The dipole moment μ_z of RbF from energy bounds alone

RbF has a bond of 2.35 Å, with z pointing from Rb to F. Ĥ is the Coulomb Hamiltonian of 8 electrons (10 more are frozen) in 7 orbitals: 4σ² 5σ² 2π⁴ of Hartree–Fock (RHF) in def2-TZVP (whose core potential replaces a further 28 electrons, not counted in the labels), and the span of their 3 most occupied MP2 natural virtuals. Its rounded integrals define a finite-basis problem, not the continuum one. Energies are in mEh, with totals counted from E(RHF) = −123.319 Eh. The Fock levels are 4σ −778, 5σ −402, 2π −400, 3π 1210 and 6σ 1315. Percentages are uncertified weights of vectors in excitations i → a of the RHF determinant (only the largest are listed).

ψ is the lowest of 142 ¹A₁ states (in C₂v), and A is the dipole moment μ_z, Σqz over all charges q, about the centre of nuclear charge (in D). Operators are projected on these states. Enclose ⟨A⟩ in ψ from the concavity of the lowest energy of Ĥ + λA, using a sharp floor under the second level and these trial states, found anew at each λ in fixed orbitals: configuration interaction truncated by excitation rank. Bounds are rounded outwards. Widths are taken from the printed bounds; other table entries, intermediate steps and diagnostics use unrounded values.

As exceptions, the worked example's bounds on ⟨A⟩, its δ, each λ* and ratios quoted in the text come from the printed numbers. The Ritz bound U is rounded up, and Temple's L down.

Shell by shell, RHF gives 39.639 (frozen electrons) + 2×1.940 (4σ) − 2×8.595 (5σ) − 4×8.961 (2π) ≈ −9.51. A's spectrum lies between A₋ = −31.7 and A₊ = −5. With ψ as a trial state, the lowest ¹A₁ level of Ĥ + λ(A + 9.5) obeys E₀(λ) ≤ E₀(0) + λ(⟨A⟩ + 9.5). So ⟨A⟩ is enclosed by a Ritz bound U ≥ E₀(0) and Temple's L = E − σ²/(β − E) ≤ E₀(±λ), where E and σ are a trial state's mean energy and spread. β is the second level (at λ = 0, 98% 2π → 3π) rounded down, and is proved by an untimed Cholesky factorization after lifting the lowest state. λ is in mEh per D.

CISDT (72 functions) has U = −95.7. At λ = 50, L = −101.10 − 134.14²/(1009 + 101.10) ≈ −117.4, so ⟨A⟩ ≥ −9.5 + (−117.4 + 95.7)/50 ≈ −9.94. At λ = −200, L = −138.50 − 150.77²/(869 + 138.50) ≈ −161.1, so ⟨A⟩ ≤ −9.5 + (−95.7 + 161.1)/200 ≈ −9.17.
λ | E | σ | β | L | ⟨A⟩
−1000 | −591.0 | 185 | −73 | −657.0 | ≤ −8.93
−500 | −263.5 | 157 | 571 | −293.2 | ≤ −9.10
−200 | −138.5 | 151 | 869 | −161.1 | ≤ −9.17
−100 | −110.3 | 145 | 938 | −130.5 | ≤ −9.15
−50 | −100.5 | 142 | 969 | −119.4 | ≤ −9.02
0 | −95.8 | 138 | 994 | −113.4 | –
10 | −95.8 | 137 | 998 | −113.1 | ≥ −11.24
20 | −96.2 | 137 | 1002 | −113.3 | ≥ −10.38
50 | −101.1 | 134 | 1009 | −117.4 | ≥ −9.94
100 | −133.4 | 130 | 680 | −154.2 | ≥ −10.09
200 | −695.9 | 155 | −441 | −790.5 | ≥ −12.98

Summed over excited states, the uncertified curvature −E₀″(0) is χ = 2×1.16²/1755 (49% 2π → 3π) + 2×1.37²/1799 (86% 4σ → 6σ) + … ≈ 0.00373. If the uncertainty δ = U − L(0) = 17.7 and χ stayed constant, ±λ would give a width of 2δ/λ + χλ, which is least, 0.73, at λ* = √(35.4/0.00373) ≈ 97. Of the actual 0.77, rounding aside, about 47% comes from the errors of L, 42% from curvature and the rest from the error of U.

For each trial space, trying round λ in a range set by λ*, the excitation gap and A's spread, and with the width in units of 0.0391, the distance from RHF's −9.5142 to the uncertified true −9.4751:
trial | dimension | ms each | δ | λ* | best λ tried | lower | upper | width
RHF | 1 | <0.1 | 340 | 430 | 100, −200 | −15.0 | −6.7 | 210
CISD | 30 | 0.1 | 19 | 100 | 50, −200 | −10.02 | −9.14 | 23
CISDT | 72 | 0.2 | 18 | 97 | 50, −200 | −9.94 | −9.17 | 20
CISDTQ | 121 | 0.5 | 0.43 | 15 | 10, −20 | −9.54 | −9.42 | 3.1
CISDTQ5 | 137 | 0.7 | 0.14 | 8.7 | ±10 | −9.509 | −9.442 | 1.7

From CISDT to CISDTQ5, δ shrinks 130-fold and the width 11-fold. The RHF value, −9.5142, is first excluded by CISDTQ5, and that proves that correlation in this space raises ⟨A⟩ by 0.005 to 0.073 D. Of the uncertified shift, 0.0391, changes of occupation (chiefly 5σ −0.019, 2π −0.041, 3π +0.041 and 6σ +0.019) supply 0.0267. The other 0.0124 is off-diagonal, A_pq times the density matrix, with its largest terms from 4σ–5σ (2×2.26×0.00215 ≈ 0.0097), 4σ–6σ (2×1.15×(−0.00249) ≈ −0.0057) and 2π–3π (4×0.252×0.00449 ≈ 0.0045).

Varying Rb–F, with new orbitals but λ kept near its best value above, CISDTQ5 gives:
Rb–F | RHF value | β − U | δ | λ | lower | upper
2.00 Å | −7.342 | 1113 | 0.12 | 5, −10 | −7.345 | −7.272
2.35 Å | −9.514 | 1093 | 0.14 | ±10 | −9.509 | −9.442
2.70 Å | −11.451 | 1092 | 0.15 | ±10 | −11.435 | −11.373
3.20 Å | −14.096 | 1040 | 0.16 | ±10 | −14.067 | −14.012
3.80 Å | −17.188 | 1022 | 0.17 | ±20 | −17.153 | −17.105

So ⟨A⟩ falls at each step from 2.00 Å to 3.80 Å.